Testing six moments of two boson modes

The a are boson annihilation operators. Does any state have these means?
  (a) ⟨a₁†a₁⟩ = 0.55, ⟨a₂†a₁⟩ = −0.4, ⟨a₂†a₂⟩ = 0.6, ⟨a₂†²a₂²⟩ = 0, ⟨a₂†²a₁a₂⟩ = −0.3, ⟨a₁†a₂†a₁a₂⟩ = 0.35
  (b) ⟨a₁†a₁⟩ = 0.02, ⟨a₂†a₁⟩ = 0.7, ⟨a₂†a₂⟩ = 1.36, ⟨a₂†²a₂²⟩ = 0.56, ⟨a₂†²a₁a₂⟩ = −0.04, ⟨a₁†a₂†a₁a₂⟩ = 0.96
  (c) ⟨a₁†a₁⟩ = 1.3, ⟨a₂†a₁⟩ = 0.16, ⟨a₂†a₂⟩ = 0.04, ⟨a₂†²a₂²⟩ = 0, ⟨a₂†²a₁a₂⟩ = 0, ⟨a₁†a₂†a₁a₂⟩ = 0.02
  (d) ⟨a₁†a₁⟩ = 0.1, ⟨a₂†a₁⟩ = −0.06, ⟨a₂†a₂⟩ = 1.38, ⟨a₂†²a₂²⟩ = 1.38, ⟨a₂†²a₁a₂⟩ = 0.36, ⟨a₁†a₂†a₁a₂⟩ = 0.02

(a) For A = x₁ + x₂·a₂†a₁ + x₃·a₂†a₂ with real x, every state has ⟨A†A⟩ = xᵀMx ≥ 0. Here Mᵢⱼ is the real part of ⟨Oᵢ†Oⱼ⟩, for the operators O in A. The given means are real, so the adjoint of each operator has the same mean:
  M₁₁ = 1; M₁₂ = ⟨a₂†a₁⟩; M₁₃ = ⟨a₂†a₂⟩
  M₂₂ = ⟨a₁†a₁⟩ + ⟨a₁†a₂†a₁a₂⟩; M₂₃ = ⟨a₂†a₁⟩ + ⟨a₂†²a₁a₂⟩
  M₃₃ = ⟨a₂†a₂⟩ + ⟨a₂†²a₂²⟩
With the given numbers, M = [[1, −0.4, 0.6], [−0.4, 0.9, −0.7], [0.6, −0.7, 0.6]]. No principal 2 × 2 minor is negative. Completing squares,
  10xᵀMx = (2/5)(5x₁ − 2x₂ + 3x₃)² + (1/60)(−23x₂ + 12x₃)² − (17/12)x₂².

The squared forms are independent, so a negative coefficient makes xᵀMx negative for some x, and no state has these means. For example, A = 1 − a₂†a₁ − 2a₂†a₂ demands 1 + 2⟨a₂†a₁⟩ + ⟨a₁†a₁⟩ + 4⟨a₂†²a₁a₂⟩ + ⟨a₁†a₂†a₁a₂⟩ + 4⟨a₂†²a₂²⟩ ≥ 0, but 1 + 2·(−0.4) + 0.55 + 4·(−0.3) + 0.35 = −0.1.

(b) With the given numbers, M = [[1, 0.7, 1.36], [0.7, 0.98, 0.66], [1.36, 0.66, 1.92]]. Completing squares,
  50xᵀMx = (1/49)(35x₁ + 49x₂ + 33x₃)² + (1/1225)(175x₁ + 311x₃)² − (6346/1225)x₃².

No state has these means: A = 2 − a₂†a₁ − a₂†a₂ demands 4 − 2⟨a₂†a₁⟩ + ⟨a₁†a₁⟩ − 3⟨a₂†a₂⟩ + 2⟨a₂†²a₁a₂⟩ + ⟨a₁†a₂†a₁a₂⟩ + ⟨a₂†²a₂²⟩ ≥ 0, but 4 − 2·0.7 + 0.02 − 3·1.36 + 2·(−0.04) + 0.96 + 0.56 = −0.02.

(c) With the given numbers, M = [[1, 0.16, 0.04], [0.16, 1.32, 0.16], [0.04, 0.16, 0.04]]. Completing squares,
  25xᵀMx = (x₁ + 4x₂ + x₃)² + 24x₁² + 17x₂².

No square has a negative coefficient, which proves nothing by itself. But the means are those of (4 + a₂† + a₁†a₂† + 4a₁†²)|0⟩, of squared norm 50.

(d) With the given numbers, M = [[1, −0.06, 1.38], [−0.06, 0.12, 0.3], [1.38, 0.3, 2.76]]. Completing squares,
  50xᵀMx = (3/2)(−x₁ + 2x₂ + 5x₃)² + (3/134)(51x₁ + 67x₃)² − (652/67)x₁².

No state has these means: A = 2 + 3a₂†a₁ − a₂†a₂ demands 4 + 6⟨a₂†a₁⟩ + 9⟨a₁†a₁⟩ − 3⟨a₂†a₂⟩ − 6⟨a₂†²a₁a₂⟩ + 9⟨a₁†a₂†a₁a₂⟩ + ⟨a₂†²a₂²⟩ ≥ 0, but 4 + 6·(−0.06) + 9·0.1 − 3·1.38 − 6·0.36 + 9·0.02 + 1.38 = −0.2.